Dicke model of 50 qubits with a diamagnetic term

N = 50 qubits with Pauli matrices X, Y, Z couple to an untruncated mode through q = a + a† and y = ΣXᵢ/√N. In units of a's quantum,
H = a†a + 0.5ΣZᵢ + 0.25q² + 0.2qy.
Enclose the ground energy E over all spin sectors, and ⟨q²⟩.

Bounds and percentage ranges are rounded outwards (lower ends down, upper ends up), and product states' energies are rounded up. Gaps and percentage errors come from the printed numbers.

With |A|² = A†A, a†a = |a − a†|²/4 + q²/4 − 1/2, so the commuting coordinates x = (q, y) have the potential xᵀKx/4, with K = [2, 0.4; 0.4, 0]. The qubits' splitting is Δ = 1. If their total spin were an oscillator (Holstein–Primakoff), the squared frequencies would be the eigenvalues of diag(1, 1)(K + diag(0, 1)), so z² − 3z + 1.84 = 0 and z ≈ 0.860, 2.14. The unrounded roots estimate E as (Σ√z − 2)/2 − 25 ≈ −24.80491297. A product state with ⟨X⟩ = 0, and each mode in its best Gaussian state, gives E ≤ −24.792893. Ritz's method on 3321 permutation-symmetric states about it gives E ≤ −24.804907, a gain of C ≈ 0.0120.

From below, subtract |A|²/4 for one operator A on each mode and each qubit, as if the ground state were a Gaussian in x.
For a: A = (a − a†) + 1.404q + 0.167y. Its commutator leaves (1.404 − 1)/2 = 0.202.
For a qubit: A = −icY + 1.001(X − y/√50) + (0.167q + 0.986y)/√50. Its own X has the weight 1.001 + (0.986 − 1.001)/50 = 1.0007, so c = 1/1.0007 ≈ 0.99930049 makes the commutator supply 0.5Z. In the sum over the group, Σ(X − y/√N)² = N − y² and its cross terms cancel, so the group costs 50(c² + 1.001²)/4 ≤ 25.007531.
Let W's rows be the linear forms in x that end each A. What is left of K is
K + diag(0, 1.001²) − WᵀW = [0.000895, 0.00087; 0.00087, 0.001916].
That is positive semidefinite, with the nonzero pivots 9.0e-4, 0.0011, so E ≥ 0.202 − 25.007531 = −24.805531.

With more digits, and with parts of W left out:
restriction | lower bound | gap/C | time
no x in the mode's A (adiabatic) | −25.501 | 58 | 10 ms
W diagonal | −24.976 | 14 | 10 ms
no q in the qubits' A | −24.8134 | 0.71 | 10 ms
no y in the mode's A | −24.822 | 1.4 | 10 ms
no restriction | −24.804910 | 2.5e-4 | 10 ms
The oscillator estimate is too low by 0.024% to 0.050% of C.

Re-optimized squares give H + 0.002q² ≥ −24.803457 and H − 0.002q² ≥ −24.806365. Subtracting E ≤ −24.804907 and dividing shows 0.725 ≤ ⟨q²⟩ ≤ 0.729 in the ground state, where a's vacuum has 1.

With one thing changed, and C taken afresh in each row:
change | product state's energy (⟨X⟩ = 0) | oscillator estimate | E | gap/C
mode–qubit couplings × 0.25 | −24.7928932 | −24.7936266 | [−24.7936270, −24.7936265] | 6.8e-4
× 0.5 | −24.7928932 | −24.7958405 | [−24.7958408, −24.7958402] | 2.0e-4
× 0.75 | −24.7928932 | −24.7995777 | [−24.7995769, −24.7995759] | 1.5e-4
× 1.5 | −24.7928932 | −24.8208849 | [−24.8208587, −24.8208513] | 2.6e-4
× 2 | −24.792893 | −24.845403 | [−24.845298, −24.845265] | 6.3e-4
each N × 4 | −99.7928932 | −99.8049130 | [−99.8049124, −99.8049115] | 7.5e-5
each N × 20 | −499.7928932 | −499.8049130 | [−499.8049177, −499.8049126] | 4.2e-4